Density-matrix conditions for a seven-site cluster with 16 bonds in the attractive Hubbard model

The seven sites have one orbital each, and the 16 bonds are 1–2–…–7, 1–3, 1–4, 1–5, 1–6, 1–7, 2–6, 2–7, 3–6, 4–7 and 5–7. The Hamiltonian is H = −t Σ hᵢⱼ + U Σ nᵢ↑nᵢ↓, where hᵢⱼ = Σσ (c†ᵢσ cⱼσ + h.c.) hops along a bond. Here t = 1 and U = −6, so energies are in units of t.

We bound E₀, the lowest energy of this finite lattice model with five electrons and any spin, by minimizing ⟨H⟩ under conditions that every two-electron density matrix obeys. The dual solutions are verified in interval arithmetic.

Bounds are rounded outwards (lower ones down, upper ones up). Gaps, gains and their percentages come from the printed numbers.

The one-electron levels are −4.662, −0.802, −0.212, 0.555, 1.224, 1.650 and 2.247, so five free electrons leave an open shell, with one in the orbital at −0.212. The best determinant found gives E₀ ≤ −17.871 and a Lanczos vector of spin 1/2 over 735 determinants gives E₀ ≤ −18.781, a correlation energy of 0.910.

Averaged over spin rotations and the symmetry (2↔5, 3↔4, 6↔7), the one- and two-electron density matrices have 353 distinct entries, which fix ⟨H⟩ and are tied by ⟨Σnᵢ⟩ = 5 and ⟨c†c(Σnᵢ − 5)⟩ = 0. Condition D asks for ⟨A†A⟩ ≥ 0 for every combination A of products cc, which gives blocks of 28 singlet and 21 triplet pairs. Alone, it lets all 10 electron pairs take the ground state of two electrons with the one-body terms divided by 4. That energy is at least −6.2527 for a singlet and −1.3660 for a triplet, so E₀ ≥ 10×(−6.2527) = −62.5270. This puts 2.04 electrons in one orbital.

Q does the same for c†c†, and G for c†c less a constant, with 49 charge and 49 spin operators. T1 and T2 ask for ⟨A†A + AA†⟩ ≥ 0 with A made of ccc or of c†cc, in which three-electron terms cancel; T2 has 343 spin-½ and 147 spin-3/2 operators. Symmetry splits the blocks further.

conditions | largest block | seconds | E₀ ≥ | gap/correlation energy
DQ | 16 | 0.1 | −61.806 | 4728%
DG | 25 | 0.2 | −20.628 | 203%
DQG | 25 | 0.3 | −20.609 | 201%
DQG + T1 | 56 | 0.6 | −20.542 | 194%
DQG + T2 terms within a bond | 52 | 0.5 | −20.607 | 201%
DQG + T2 terms on any two sites | 67 | 0.6 | −20.503 | 189%
DQG + T1 + T2 | 172 | 5.2 | −20.335 | 171%
DQG at Sᶻ = ½, without the spin average | 49 | 2.6 | −19.310 | 58%

The optima found violate the missing conditions by these lowest eigenvalues, for A with a unit vector of coefficients over distinct products of spin orbitals.

optimum | Q (singlet, triplet) | G (charge, spin) | T1 (spin ½, 3/2) | T2 (spin ½, 3/2)
D | −0.52, −0.46 | −2.0, −3.1 | −0.81, −0.80 | −3.1, −3.1
DQ | imposed | −1.4, −1.6 | −0.39, −0.33 | −1.6, −1.7
DG | −0.043, ≥ 0 | imposed | −0.068, −0.068 | −0.080, −0.039
DQG | imposed | imposed | −0.065, −0.065 | −0.062, −0.039
DQG + T1 | imposed | imposed | imposed | −0.033, −0.028

A most violated T2 operator at the DQG optimum has 0.2%, 48.2% and 51.6% of its weight on one, two and three sites. Of the 0.274 that T1 and T2 gain together, T1 alone brings 24% and T2 within bonds 1%. Taking one block out of DQG lowers its unrounded bound by 40.772 for G's spin block, 0.099 for G's charge block, 0.039 for D's singlets, 0.019 for Q's singlets and 0.009 for D's triplets, and by under 0.001 for Q's triplets. Some of the uncertified optimal moments compare with the symmetry-averaged trial state's as follows.

moment | DQ | DQG | all five | trial state
⟨n₁⟩ | 0.697 | 0.399 | 0.458 | 0.358
⟨n₂⟩ | 0.725 | 0.835 | 0.790 | 0.870
⟨n₃⟩ | 0.724 | 0.927 | 0.883 | 0.979
⟨n₆⟩ | 0.702 | 0.538 | 0.597 | 0.472
⟨n₁↑n₁↓⟩ | 1.363 | 0.118 | 0.137 | 0.064
⟨n₂↑n₂↓⟩ | 1.431 | 0.340 | 0.320 | 0.300
⟨n₃↑n₃↓⟩ | 1.430 | 0.399 | 0.375 | 0.348
⟨n₆↑n₆↓⟩ | 1.378 | 0.191 | 0.218 | 0.112
⟨h₁₂⟩ | 0.176 | 0.527 | 0.515 | 0.523
⟨h₁₃⟩ | 0.171 | 0.512 | 0.535 | 0.580
⟨h₁₆⟩ | 0.195 | 0.572 | 0.551 | 0.556
⟨h₂₃⟩ | 0.163 | 0.689 | 0.636 | 0.860
⟨h₂₆⟩ | 0.178 | 0.739 | 0.691 | 0.837
⟨S₁·S₂⟩ | −0.007 | −0.020 | −0.022 | −0.018
⟨S₁·S₃⟩ | −0.007 | −0.019 | −0.022 | −0.021
⟨S₁·S₆⟩ | −0.009 | −0.022 | −0.024 | −0.021
⟨S₂·S₃⟩ | −0.006 | −0.030 | −0.029 | −0.031
natural occupation 2 | 0.817 | 1.418 | 1.261 | 1.616
natural occupation 3 | 0.750 | 0.963 | 0.920 | 0.980
natural occupation 4 | 0.661 | 0.377 | 0.404 | 0.271

As U varies, the first three rungs give these lower bounds.

U | best determinant | trial spin | E₀ ≤ | DQ | DG | DQG | last gap/correlation energy
−4 | −15.029 | 1/2 | −15.787 | −42.278 | −16.841 | −16.821 | 136%
1 | −10.270 | 1/2 | −10.335 | −10.496 | −10.369 | −10.364 | 45%
2 | −9.440 | 1/2 | −9.679 | −10.131 | −9.792 | −9.779 | 42%
4 | −8.109 | 1/2 | −8.725 | −9.758 | −9.049 | −9.028 | 49%
8 | −6.519 | 1/2 | −7.649 | −9.465 | −8.364 | −8.340 | 61%
16 | −5.138 | 1/2 | −6.730 | −9.267 | −7.879 | −7.853 | 71%